What an optimal P, Q and G certificate looks like

Example 1: SiBr at 2.06 Å (doublet), in cc-pVDZ

SiBr, with its nuclei 2.06 Å apart along z. We keep 11 electrons in 26 localized ROHF/cc-pVDZ orbitals of the doublet, and freeze 38 core electrons. Filled in Hartree–Fock: 1 = s(Si), 2 = σ(Si–Br), 3 = sp(Br), 4 = px(Br), 5 = py(Br). Half filled: 6 = px(Si). Empty: 7 = py(Si), 8 = σ*(Si–Br). Outer (empty, and beyond the valence shells): 9–17 = s, px, py, pz, dxy, dyz, dz², dxz, dx²−y² on Si; 18–26 = s, px, py, pz, dxy, dyz, dz², dxz, dx²−y² on Br.

H is the Hamiltonian in these orbitals, defined by its integrals rounded to doubles, and E₀ is its lowest doublet energy, in this finite basis and not the continuum. Energies are in millihartree, measured from the Hartree–Fock energy, rounded to −2861.28891 hartree. Hartree–Fock means the solution that our iterations reach, which need not be the lowest. Bounds are proved, rounding errors included, and other numbers are only computed. The bounds are rounded outwards, and the windows between them come from the printed numbers. A solve can stop short of its optimum, usually by under 0.1 millihartree, so two solves of the same program can differ slightly.

A lower bound L comes from a semidefinite program that writes H − L as a sum of squares, plus terms that vanish at this electron number and spin. The P, Q and G conditions supply the squares O†O in which O is a sum of terms a_p a_q (P), of terms a†_p a†_q (Q), or of terms a†_p a_q and a constant (G). We take the state with S_z = S.

An upper bound comes from a trial state, for which we try two or more choices of orbitals and starting point, suggested by a rough solve of a larger program that also has squares of cubic operators, and keep the most promising. Apart from the bound, we compute the state's second-order perturbation correction, from a random sample of its terms if there are too many to sum.

A selected-CI trial state of about 1 million determinants in localized orbitals gives E₀ ≤ −207.7, and second-order perturbation theory would lower its energy by 1.2. P, Q and G give E₀ ≥ −279.9, so the window between the bounds is 72.2 wide.

Each condition splits into blocks by the spin of O. Orbitals are numbered as above, with their spins. Every term of G has its Hartree–Fock mean subtracted. A block's weight is the sum of its squared coefficients, its rank counts its orthogonal squares that weigh over 1 millihartree, and its slack is the mean of its squares in the trial state. The slacks add up to the window, apart from rounding.
block | rank | weight | slack
same-spin P | 337 | 19000 | 6.48
opposite-spin P | 390 | 24000 | 15.32
same-spin Q | 2 | 9.9 | 0.07
opposite-spin Q | 12 | 1200 | 5.03
spin-conserving G | 184 | 25000 | 35.57
spin-flip G | 137 | 6200 | 9.56

Let Z be a block's Gram matrix, so that its squares sum to Σ Z_AB A†B over its terms A and B. A term's weight is Z_AA. Completing the square on A splits off Z_AA O†O, with O = Σ_B (Z_AB/Z_AA) B. The bound is tight only if O nearly annihilates the ground state. If Hartree–Fock dominates that state, O is built mostly of terms that annihilate Hartree–Fock, and uses the other terms X to cancel what correlation leaves. If X is nearly orthogonal to the rest of those, its best coefficient is about −Σ_B c_B ⟨X†B⟩/⟨X†X⟩, where the c_B are the coefficients of the terms that annihilate Hartree–Fock. Below, means are in the trial state, in thousandths.

Same-spin P. Here are some of its heaviest terms.
term | orbitals | weight
a15↓ a1↓ | outer dz²(Si) and s(Si) | 190
a12↓ a1↓ | outer pz(Si) and s(Si) | 190
a11↓ a1↓ | outer py(Si) and s(Si) | 180
a19↓ a4↓ | outer px(Br) and px(Br) | 180
a20↓ a5↓ | outer py(Br) and py(Br) | 170
a16↓ a1↓ | outer dxz(Si) and s(Si) | 170
a9↓ a1↓ | outer s(Si) and s(Si) | 160
a13↓ a1↓ | outer dxy(Si) and s(Si) | 150

Complete the square on a15↓ a1↓. The largest term of O that doesn't annihilate Hartree–Fock is X = a2↓ a1↓, for σ(Si–Br) and s(Si), with ⟨X†X⟩ = 932. The largest that do are these.
term B | orbitals | coefficient | ⟨B†B⟩ | ⟨X†B⟩
a15↓ a1↓ | outer dz²(Si) and s(Si) | 1.00 | 1.4 | −6
a12↓ a1↓ | outer pz(Si) and s(Si) | 0.35 | 1.1 | 1
a8↓ a1↓ | σ*(Si–Br) and s(Si) | −0.23 | 9.1 | −6
a8↓ a2↓ | σ*(Si–Br) and σ(Si–Br) | 0.17 | 9.8 | −1
a9↓ a1↓ | outer s(Si) and s(Si) | 0.16 | 0.41 | 0
a12↓ a2↓ | outer pz(Si) and σ(Si–Br) | −0.14 | 1.3 | 0
These suggest −(−1.00·6 + 0.35·1 + 0.23·6 − 0.17·1)/932 = 0.005 for the coefficient of X, and the certificate has 0.006.
With only the terms that annihilate Hartree–Fock, ⟨O†O⟩ would be 0.18. With all its terms it is 0.20.

Complete the square on a20↓ a5↓. Its largest terms are these.
term B | orbitals | coefficient | ⟨B†B⟩
a20↓ a5↓ | outer py(Br) and py(Br) | 1.00 | 0.82
a18↓ a3↓ | outer s(Br) and sp(Br) | 0.59 | 0.93
a24↓ a3↓ | outer dz²(Br) and sp(Br) | 0.25 | 4.2
a19↓ a4↓ | outer px(Br) and px(Br) | 0.24 | 0.77
a26↓ a3↓ | outer dx²−y²(Br) and sp(Br) | 0.20 | 6.4
a18↓ a2↓ | outer s(Br) and σ(Si–Br) | 0.17 | 2.3
a21↓ a2↓ | outer pz(Br) and σ(Si–Br) | −0.14 | 1.3
a26↓ a2↓ | outer dx²−y²(Br) and σ(Si–Br) | 0.13 | 6.6
With only the terms that annihilate Hartree–Fock, ⟨O†O⟩ would be 0.77. With all its terms it is 0.76.

Opposite-spin P. Here are some of its heaviest terms.
term | orbitals | weight
a18↑ a18↓ | outer s(Br) | 150
a15↑ a15↓ | outer dz²(Si) | 150
a24↑ a24↓ | outer dz²(Br) | 150
a17↑ a17↓ | outer dx²−y²(Si) | 140
a23↑ a23↓ | outer dyz(Br) | 140
a25↑ a25↓ | outer dxz(Br) | 140
a15↑ a1↓ | outer dz²(Si) and s(Si) | 130
a9↑ a9↓ | outer s(Si) | 130

Complete the square on a18↑ a18↓. The largest term of O that doesn't annihilate Hartree–Fock is X = a4↑ a4↓, for px(Br), with ⟨X†X⟩ = 965. The largest that do are these.
term B | orbitals | coefficient | ⟨B†B⟩ | ⟨X†B⟩
a18↑ a18↓ | outer s(Br) | 1.00 | 0.45 | −10
a19↑ a19↓ | outer px(Br) | 0.42 | 1.1 | −28
a20↑ a20↓ | outer py(Br) | 0.41 | 0.82 | −3
a21↑ a21↓ | outer pz(Br) | 0.24 | 0.53 | −3
a8↑ a18↓ | σ*(Si–Br) and outer s(Br) | 0.20 | 0.19 | −2
These suggest −(−1.00·10 − 0.42·28 − 0.41·3 − 0.24·3 − 0.20·2)/965 = 0.025 for the coefficient of X, and the certificate has 0.064.
With only the terms that annihilate Hartree–Fock, ⟨O†O⟩ would be 6.3. With all its terms it is 1.1.

Complete the square on a15↑ a15↓. The largest term of O that doesn't annihilate Hartree–Fock is X = a1↑ a1↓, for s(Si), with ⟨X†X⟩ = 941. The largest that do are these.
term B | orbitals | coefficient | ⟨B†B⟩ | ⟨X†B⟩
a15↑ a15↓ | outer dz²(Si) | 1.00 | 0.61 | −21
a14↑ a14↓ | outer dyz(Si) | 0.43 | 0.64 | −20
a16↑ a16↓ | outer dxz(Si) | 0.42 | 0.81 | −23
a8↑ a8↓ | σ*(Si–Br) | 0.29 | 5.8 | −49
a12↑ a12↓ | outer pz(Si) | 0.21 | 0.28 | −13
a8↑ a12↓ | σ*(Si–Br) and outer pz(Si) | −0.21 | 0.22 | 7
a12↑ a8↓ | outer pz(Si) and σ*(Si–Br) | −0.19 | 0.20 | 6
These suggest −(−1.00·21 − 0.43·20 − 0.42·23 − 0.29·49 − 0.21·13 − 0.21·7 − 0.19·6)/941 = 0.062 for the coefficient of X, and the certificate has 0.147.
With only the terms that annihilate Hartree–Fock, ⟨O†O⟩ would be 13.8. With all its terms it is 1.8.

Opposite-spin Q. Here are some of its heaviest terms.
term | orbitals | weight
a†3↑ a†3↓ | sp(Br) | 210
a†2↑ a†2↓ | σ(Si–Br) | 160
a†4↑ a†4↓ | px(Br) | 92
a†5↑ a†5↓ | py(Br) | 90
a†1↑ a†1↓ | s(Si) | 81
a†3↑ a†4↓ | sp(Br) and px(Br) | 52
a†3↑ a†5↓ | sp(Br) and py(Br) | 51
a†4↑ a†3↓ | px(Br) and sp(Br) | 48

Complete the square on a†3↑ a†3↓. The largest term of O that doesn't annihilate Hartree–Fock is X = a†22↑ a†22↓, for outer dxy(Br), with ⟨X†X⟩ = 988. The largest that do are these.
term B | orbitals | coefficient | ⟨B†B⟩ | ⟨X†B⟩
a†3↑ a†3↓ | sp(Br) | 1.00 | 4.9 | −13
a†4↑ a†4↓ | px(Br) | 0.33 | 6.8 | −33
a†5↑ a†5↓ | py(Br) | 0.33 | 9.0 | −31
a†2↑ a†2↓ | σ(Si–Br) | 0.19 | 5.2 | −5
a†2↑ a†3↓ | σ(Si–Br) and sp(Br) | 0.13 | 1.4 | −4
a†3↑ a†2↓ | sp(Br) and σ(Si–Br) | 0.11 | 1.4 | −4
a†2↑ a†8↓ | σ(Si–Br) and σ*(Si–Br) | −0.07 | 15.3 | 0
These suggest −(−1.00·13 − 0.33·33 − 0.33·31 − 0.19·5 − 0.13·4 − 0.11·4)/988 = 0.036 for the coefficient of X, and the certificate has 0.069.
With only the terms that annihilate Hartree–Fock, ⟨O†O⟩ would be 12.7. With all its terms it is 5.8.

Spin-conserving G. Here are some of its heaviest terms.
term | orbitals | weight
a†3↓ a18↓ | outer s(Br) → sp(Br) | 220
a†1↓ a15↓ | outer dz²(Si) → s(Si) | 210
a†3↓ a21↓ | outer pz(Br) → sp(Br) | 210
a†4↓ a19↓ | outer px(Br) → px(Br) | 210
a†5↓ a20↓ | outer py(Br) → py(Br) | 200
a†1↓ a14↓ | outer dyz(Si) → s(Si) | 190
a†1↓ a9↓ | outer s(Si) → s(Si) | 190
a†1↓ a12↓ | outer pz(Si) → s(Si) | 190

Complete the square on a†3↓ a18↓. The largest term of O that doesn't annihilate Hartree–Fock is X = a†19↑ a4↑, for px(Br) → outer px(Br), with ⟨X†X⟩ = 981. The largest that do are these.
term B | orbitals | coefficient | ⟨B†B⟩ | ⟨X†B⟩
a†3↓ a18↓ | outer s(Br) → sp(Br) | 1.00 | 1.6 | −15
a†3↑ a18↑ | outer s(Br) → sp(Br) | 0.77 | 1.6 | −9
a†4↓ a19↓ | outer px(Br) → px(Br) | 0.58 | 3.0 | −28
a†5↓ a20↓ | outer py(Br) → py(Br) | 0.58 | 2.8 | −19
a†4↑ a19↑ | outer px(Br) → px(Br) | 0.42 | 3.1 | 0
a†5↑ a20↑ | outer py(Br) → py(Br) | 0.41 | 2.7 | −13
a†3↓ a21↓ | outer pz(Br) → sp(Br) | 0.37 | 1.2 | −12
a†3↑ a21↑ | outer pz(Br) → sp(Br) | 0.33 | 1.2 | −8
These suggest −(−1.00·15 − 0.77·9 − 0.58·28 − 0.58·19 − 0.41·13 − 0.37·12 − 0.33·8)/981 = 0.063 for the coefficient of X, and the certificate has 0.090.
With only the terms that annihilate Hartree–Fock, ⟨O†O⟩ would be 49.2. With all its terms it is 1.9.

Complete the square on a†3↓ a21↓. The largest term of O that doesn't annihilate Hartree–Fock is X = a†19↑ a4↑, for px(Br) → outer px(Br), with ⟨X†X⟩ = 981. The largest that do are these.
term B | orbitals | coefficient | ⟨B†B⟩ | ⟨X†B⟩
a†3↓ a21↓ | outer pz(Br) → sp(Br) | 1.00 | 1.2 | −12
a†3↑ a21↑ | outer pz(Br) → sp(Br) | 0.66 | 1.2 | −8
a†3↓ a24↓ | outer dz²(Br) → sp(Br) | −0.41 | 2.0 | −2
a†3↓ a18↓ | outer s(Br) → sp(Br) | 0.38 | 1.6 | −15
a†3↑ a18↑ | outer s(Br) → sp(Br) | 0.34 | 1.6 | −9
a†4↓ a25↓ | outer dxz(Br) → px(Br) | −0.31 | 3.9 | −3
a†5↓ a23↓ | outer dyz(Br) → py(Br) | −0.31 | 4.0 | −2
These suggest −(−1.00·12 − 0.66·8 + 0.41·2 − 0.38·15 − 0.34·9 + 0.31·3 + 0.31·2)/981 = 0.024 for the coefficient of X, and the certificate has 0.053.
With only the terms that annihilate Hartree–Fock, ⟨O†O⟩ would be 28.2. With all its terms it is 1.5.

Spin-flip G. Here are some of its heaviest terms.
term | orbitals | weight
a†1↓ a17↑ | outer dx²−y²(Si) → s(Si) | 100
a†1↑ a1↓ | s(Si) | 96
a†1↓ a15↑ | outer dz²(Si) → s(Si) | 92
a†3↑ a3↓ | sp(Br) | 76
a†1↓ a14↑ | outer dyz(Si) → s(Si) | 71
a†1↓ a16↑ | outer dxz(Si) → s(Si) | 71
a†1↑ a15↓ | outer dz²(Si) → s(Si) | 62
a†2↑ a2↓ | σ(Si–Br) | 53

Complete the square on a†1↓ a17↑. The largest term of O that doesn't annihilate Hartree–Fock is X = a†6↓ a6↑, for px(Si), with ⟨X†X⟩ = 965. The largest that do are these.
term B | orbitals | coefficient | ⟨B†B⟩ | ⟨X†B⟩
a†1↓ a17↑ | outer dx²−y²(Si) → s(Si) | 1.00 | 5.3 | 59
a†2↓ a17↑ | outer dx²−y²(Si) → σ(Si–Br) | 0.11 | 0.40 | 0
a†3↓ a17↑ | outer dx²−y²(Si) → sp(Br) | −0.09 | 0.14 | −3
a†7↓ a7↑ | py(Si) | 0.08 | 14.3 | 1
a†17↓ a15↑ | outer dz²(Si) → outer dx²−y²(Si) | 0.08 | 4.0 | 1
a†15↓ a17↑ | outer dx²−y²(Si) → outer dz²(Si) | 0.07 | 7.0 | 1
a†14↓ a14↑ | outer dyz(Si) | 0.07 | 3.9 | 0
a†16↓ a16↑ | outer dxz(Si) | −0.07 | 6.6 | 0
These suggest −(1.00·59 + 0.09·3 + 0.08·1 + 0.08·1 + 0.07·1)/965 = −0.062 for the coefficient of X, and the certificate has −0.076.
With only the terms that annihilate Hartree–Fock, ⟨O†O⟩ would be 5.2. With all its terms it is 1.0.

Complete the square on a†1↓ a16↑. The largest term of O that doesn't annihilate Hartree–Fock is X = a†8↓ a6↑, for px(Si) → σ*(Si–Br), with ⟨X†X⟩ = 961. The largest that do are these.
term B | orbitals | coefficient | ⟨B†B⟩ | ⟨X†B⟩
a†1↓ a16↑ | outer dxz(Si) → s(Si) | 1.00 | 3.8 | 37
a†1↓ a10↑ | outer px(Si) → s(Si) | 0.22 | 2.3 | −8
a†2↓ a6↑ | px(Si) → σ(Si–Br) | −0.21 | 16.3 | 6
a†2↓ a10↑ | outer px(Si) → σ(Si–Br) | −0.13 | 0.57 | −13
a†4↓ a15↑ | outer dz²(Si) → px(Br) | 0.10 | 0.32 | −4
a†16↓ a17↑ | outer dx²−y²(Si) → outer dxz(Si) | −0.10 | 6.6 | 0
a†14↓ a13↑ | outer dxy(Si) → outer dyz(Si) | −0.09 | 6.7 | 0
These suggest −(1.00·37 − 0.22·8 − 0.21·6 + 0.13·13 − 0.10·4)/961 = −0.037 for the coefficient of X, and the certificate has −0.063.
With only the terms that annihilate Hartree–Fock, ⟨O†O⟩ would be 5.2. With all its terms it is 2.1.

Example 2: PH at 2.15 Å (triplet), in cc-pVDZ

The definitions and methods carry over from above, with every symbol now referring to this example.

PH, with its nuclei 2.15 Å apart along z. We keep 6 electrons in 18 localized ROHF/cc-pVDZ orbitals of the triplet, and freeze 10 core electrons. Filled in Hartree–Fock: 1 = s(P), 2 = σ(P–H). Half filled: 3 = px(P), 4 = py(P). Empty: 5 = σ*(P–H). Outer (empty, and beyond the valence shells): 6–14 = s, px, py, pz, dxy, dyz, dz², dxz, dx²−y² on P; 15–18 = s, px, py, pz on H.

H is the Hamiltonian in these orbitals, defined by its integrals rounded to doubles, and E₀ is its lowest triplet energy, in this finite basis and not the continuum. Energies are in millihartree, measured from the Hartree–Fock energy, rounded to −341.19692 hartree.

A selected-CI trial state of about 71,000 determinants in natural orbitals gives E₀ ≤ −134.9, and second-order perturbation theory would lower its energy by less than 0.01. P, Q and G give E₀ ≥ −152.3, so the window between the bounds is 17.4 wide.

block | rank | weight | slack
same-spin P | 197 | 27000 | 2.95
opposite-spin P | 216 | 29000 | 3.47
same-spin Q | 0 | under 1 | 0.00
opposite-spin Q | 2 | 190 | 0.52
spin-conserving G | 73 | 19000 | 8.12
spin-flip G | 63 | 5400 | 2.19

Same-spin P. Here are some of its heaviest terms.
term | orbitals | weight
a17↑ a2↑ | outer py(H) and σ(P–H) | 800
a16↓ a2↓ | outer px(H) and σ(P–H) | 720
a18↑ a2↑ | outer pz(H) and σ(P–H) | 690
a18↓ a2↓ | outer pz(H) and σ(P–H) | 620
a17↑ a15↑ | outer py(H) and outer s(H) | 450
a18↑ a15↑ | outer pz(H) and outer s(H) | 430
a18↑ a17↑ | outer pz(H) and outer py(H) | 430
a18↓ a16↓ | outer pz(H) and outer px(H) | 420

Complete the square on a17↑ a2↑. Its largest terms are these.
term B | orbitals | coefficient | ⟨B†B⟩
a17↑ a2↑ | outer py(H) and σ(P–H) | 1.00 | 0.042
a17↑ a5↑ | outer py(H) and σ*(P–H) | −0.38 | 0.024
a17↑ a15↑ | outer py(H) and outer s(H) | −0.14 | 0.0013
a18↑ a17↑ | outer pz(H) and outer py(H) | −0.07 | under 0.001
a18↑ a4↑ | outer pz(H) and py(P) | −0.06 | 0.57
a8↑ a5↑ | outer py(P) and σ*(P–H) | 0.05 | 0.76
a8↑ a2↑ | outer py(P) and σ(P–H) | −0.05 | 3.2
a17↑ a12↑ | outer py(H) and outer dz²(P) | −0.04 | 0.0039
With only the terms that annihilate Hartree–Fock, ⟨O†O⟩ would be 0.00. With all its terms it is 0.00.

Complete the square on a18↑ a15↑. Its largest terms are these.
term B | orbitals | coefficient | ⟨B†B⟩
a18↑ a15↑ | outer pz(H) and outer s(H) | 1.00 | 0.0013
a18↑ a5↑ | outer pz(H) and σ*(P–H) | 0.48 | 0.053
a18↑ a2↑ | outer pz(H) and σ(P–H) | −0.34 | 0.091
a15↑ a12↑ | outer s(H) and outer dz²(P) | −0.06 | 0.012
a16↑ a13↑ | outer px(H) and outer dxz(P) | −0.04 | 0.0051
a17↑ a11↑ | outer py(H) and outer dyz(P) | −0.04 | 0.0051
a18↑ a9↑ | outer pz(H) and outer pz(P) | 0.04 | 0.0029
a12↑ a5↑ | outer dz²(P) and σ*(P–H) | 0.03 | 0.70
With only the terms that annihilate Hartree–Fock, ⟨O†O⟩ would be 0.01. With all its terms it is 0.01.

Opposite-spin P. Here are some of its heaviest terms.
term | orbitals | weight
a17↑ a17↓ | outer py(H) | 810
a18↑ a18↓ | outer pz(H) | 730
a17↑ a16↓ | outer py(H) and outer px(H) | 620
a18↑ a16↓ | outer pz(H) and outer px(H) | 570
a16↑ a18↓ | outer px(H) and outer pz(H) | 550
a2↑ a18↓ | σ(P–H) and outer pz(H) | 440
a18↑ a15↓ | outer pz(H) and outer s(H) | 440
a15↑ a18↓ | outer s(H) and outer pz(H) | 430

Complete the square on a17↑ a17↓. The largest term of O that doesn't annihilate Hartree–Fock is X = a2↑ a2↓, for σ(P–H), with ⟨X†X⟩ = 867. The largest that do are these.
term B | orbitals | coefficient | ⟨B†B⟩ | ⟨X†B⟩
a17↑ a17↓ | outer py(H) | 1.00 | 0.22 | −14
a15↑ a2↓ | outer s(H) and σ(P–H) | −0.19 | 1.8 | −37
a5↑ a15↓ | σ*(P–H) and outer s(H) | 0.15 | 0.20 | −8
a2↑ a15↓ | σ(P–H) and outer s(H) | −0.14 | 0.57 | −16
a15↑ a5↓ | outer s(H) and σ*(P–H) | 0.14 | 0.19 | 5
a15↑ a15↓ | outer s(H) | 0.13 | 0.33 | −16
a5↑ a5↓ | σ*(P–H) | 0.11 | 73.8 | −239
These suggest −(−1.00·14 + 0.19·37 − 0.15·8 + 0.14·16 + 0.14·5 − 0.13·16 − 0.11·239)/867 = 0.039 for the coefficient of X, and the certificate has 0.049.
With only the terms that annihilate Hartree–Fock, ⟨O†O⟩ would be 1.9. With all its terms it is 0.01.

Complete the square on a18↑ a18↓. The largest term of O that doesn't annihilate Hartree–Fock is X = a2↑ a2↓, for σ(P–H), with ⟨X†X⟩ = 867. The largest that do are these.
term B | orbitals | coefficient | ⟨B†B⟩ | ⟨X†B⟩
a18↑ a18↓ | outer pz(H) | 1.00 | 0.24 | −14
a15↑ a15↓ | outer s(H) | 0.18 | 0.33 | −16
a5↑ a15↓ | σ*(P–H) and outer s(H) | 0.18 | 0.20 | −8
a15↑ a5↓ | outer s(H) and σ*(P–H) | 0.15 | 0.19 | 5
a15↑ a2↓ | outer s(H) and σ(P–H) | −0.13 | 1.8 | −37
a5↑ a5↓ | σ*(P–H) | 0.13 | 73.8 | −239
a2↑ a15↓ | σ(P–H) and outer s(H) | −0.12 | 0.57 | −16
a18↑ a5↓ | outer pz(H) and σ*(P–H) | −0.10 | 0.057 | 1
These suggest −(−1.00·14 − 0.18·16 − 0.18·8 + 0.15·5 + 0.13·37 − 0.13·239 + 0.12·16 − 0.10·1)/867 = 0.048 for the coefficient of X, and the certificate has 0.059.
With only the terms that annihilate Hartree–Fock, ⟨O†O⟩ would be 2.8. With all its terms it is 0.01.

Opposite-spin Q. Here are some of its heaviest terms.
term | orbitals | weight
a†1↑ a†1↓ | s(P) | 100
a†2↑ a†2↓ | σ(P–H) | 58

Complete the square on a†1↑ a†1↓. The largest term of O that doesn't annihilate Hartree–Fock is X = a†5↑ a†5↓, for σ*(P–H), with ⟨X†X⟩ = 874. The largest that do are these.
term B | orbitals | coefficient | ⟨B†B⟩ | ⟨X†B⟩
a†1↑ a†1↓ | s(P) | 1.00 | 8.7 | −36
a†2↑ a†2↓ | σ(P–H) | 0.21 | 71.1 | −239
a†5↑ a†2↓ | σ*(P–H) and σ(P–H) | 0.17 | 15.0 | 68
a†3↑ a†3↓ | px(P) | 0.16 | 15.3 | −1
a†4↑ a†4↓ | py(P) | 0.16 | 15.3 | −1
These suggest −(−1.00·36 − 0.21·239 + 0.17·68 − 0.16·1 − 0.16·1)/874 = 0.086 for the coefficient of X, and the certificate has 0.122.
With only the terms that annihilate Hartree–Fock, ⟨O†O⟩ would be 18.5. With all its terms it is 3.4.

Spin-conserving G. Here are some of its heaviest terms.
term | orbitals | weight
a†2↑ a17↑ | outer py(H) → σ(P–H) | 660
a†2↑ a18↑ | outer pz(H) → σ(P–H) | 580
a†2↓ a16↓ | outer px(H) → σ(P–H) | 550
a†2↓ a18↓ | outer pz(H) → σ(P–H) | 420
a†1↓ a10↓ | outer dxy(P) → s(P) | 340
a†1↓ a13↓ | outer dxz(P) → s(P) | 320
a†1↓ a6↓ | outer s(P) → s(P) | 300
a†1↓ a9↓ | outer pz(P) → s(P) | 290

Complete the square on a†2↑ a17↑. The largest term of O that doesn't annihilate Hartree–Fock is X = a†17↓ a2↓, for σ(P–H) → outer py(H), with ⟨X†X⟩ = 897. The largest that do are these.
term B | orbitals | coefficient | ⟨B†B⟩ | ⟨X†B⟩
a†2↑ a17↑ | outer py(H) → σ(P–H) | 1.00 | 0.31 | −14
a†2↓ a17↓ | outer py(H) → σ(P–H) | 0.56 | 0.30 | 0
a†5↓ a17↓ | outer py(H) → σ*(P–H) | −0.40 | 0.30 | 0
a†5↑ a17↑ | outer py(H) → σ*(P–H) | −0.28 | 0.33 | −2
a†15↓ a17↓ | outer py(H) → outer s(H) | −0.14 | 0.31 | 0
These suggest −(−1.00·14 + 0.28·2)/897 = 0.015 for the coefficient of X, and the certificate has 0.022.
With only the terms that annihilate Hartree–Fock, ⟨O†O⟩ would be 0.80. With all its terms it is 0.03.

Complete the square on a†1↓ a10↓. The largest term of O that doesn't annihilate Hartree–Fock is X = a†10↑ a1↑, for s(P) → outer dxy(P), with ⟨X†X⟩ = 974. The largest that do are these.
term B | orbitals | coefficient | ⟨B†B⟩ | ⟨X†B⟩
a†1↓ a10↓ | outer dxy(P) → s(P) | 1.00 | 0.81 | −24
a†1↑ a10↑ | outer dxy(P) → s(P) | 0.13 | 0.93 | 0
a†10↑ a12↑ | outer dz²(P) → outer dxy(P) | −0.10 | 7.8 | −19
a†3↓ a8↓ | outer py(P) → px(P) | 0.09 | 0.96 | 0
a†4↓ a7↓ | outer px(P) → py(P) | 0.09 | 0.96 | 0
a†12↑ a10↑ | outer dxy(P) → outer dz²(P) | −0.09 | 10.7 | 0
a†12↓ a10↓ | outer dxy(P) → outer dz²(P) | 0.08 | 0.85 | −1
a†11↑ a13↑ | outer dxz(P) → outer dyz(P) | 0.07 | 7.5 | 0
These suggest −(−1.00·24 + 0.10·19 − 0.08·1)/974 = 0.023 for the coefficient of X, and the certificate has 0.039.
With only the terms that annihilate Hartree–Fock, ⟨O†O⟩ would be 0.75. With all its terms it is 0.45.

Spin-flip G. Here are some of its heaviest terms.
term | orbitals | weight
a†2↑ a18↓ | outer pz(H) → σ(P–H) | 270
a†2↑ a17↓ | outer py(H) → σ(P–H) | 210
a†2↑ a16↓ | outer px(H) → σ(P–H) | 210
a†1↓ a9↑ | outer pz(P) → s(P) | 140
a†1↑ a1↓ | s(P) | 120
a†1↓ a12↑ | outer dz²(P) → s(P) | 110
a†5↑ a18↓ | outer pz(H) → σ*(P–H) | 110
a†1↓ a13↑ | outer dxz(P) → s(P) | 100

Complete the square on a†2↑ a18↓. The largest term of O that doesn't annihilate Hartree–Fock is X = a†18↑ a2↓, for σ(P–H) → outer pz(H), with ⟨X†X⟩ = 897. The largest that do are these.
term B | orbitals | coefficient | ⟨B†B⟩ | ⟨X†B⟩
a†2↑ a18↓ | outer pz(H) → σ(P–H) | 1.00 | 0.44 | 14
a†16↑ a16↓ | outer px(H) | −0.21 | 0.083 | 0
a†17↑ a17↓ | outer py(H) | −0.21 | 0.083 | 0
a†3↑ a16↓ | outer px(H) → px(P) | −0.15 | 0.023 | 0
a†4↑ a17↓ | outer py(H) → py(P) | −0.15 | 0.023 | 0
a†5↑ a18↓ | outer pz(H) → σ*(P–H) | 0.13 | 0.62 | 2
a†1↑ a18↓ | outer pz(H) → s(P) | 0.11 | 0.026 | 0
a†2↑ a9↓ | outer pz(P) → σ(P–H) | 0.11 | 0.37 | 0
These suggest −(1.00·14 + 0.13·2)/897 = −0.016 for the coefficient of X, and the certificate has −0.017.
With only the terms that annihilate Hartree–Fock, ⟨O†O⟩ would be 0.51. With all its terms it is 0.06.

Complete the square on a†2↑ a17↓. The largest term of O that doesn't annihilate Hartree–Fock is X = a†17↑ a2↓, for σ(P–H) → outer py(H), with ⟨X†X⟩ = 897. The largest that do are these.
term B | orbitals | coefficient | ⟨B†B⟩ | ⟨X†B⟩
a†2↑ a17↓ | outer py(H) → σ(P–H) | 1.00 | 0.27 | 14
a†5↑ a17↓ | outer py(H) → σ*(P–H) | 0.18 | 0.30 | 2
a†15↑ a17↓ | outer py(H) → outer s(H) | −0.06 | 0.31 | −1
a†17↑ a18↓ | outer pz(H) → outer py(H) | 0.05 | 0.67 | 9
a†4↑ a6↓ | outer s(P) → py(P) | 0.04 | 0.79 | 0
a†17↑ a15↓ | outer s(H) → outer py(H) | −0.04 | 1.2 | −17
These suggest −(1.00·14 + 0.18·2 + 0.06·1 + 0.05·9 + 0.04·17)/897 = −0.017 for the coefficient of X, and the certificate has −0.018.
With only the terms that annihilate Hartree–Fock, ⟨O†O⟩ would be 0.30. With all its terms it is 0.02.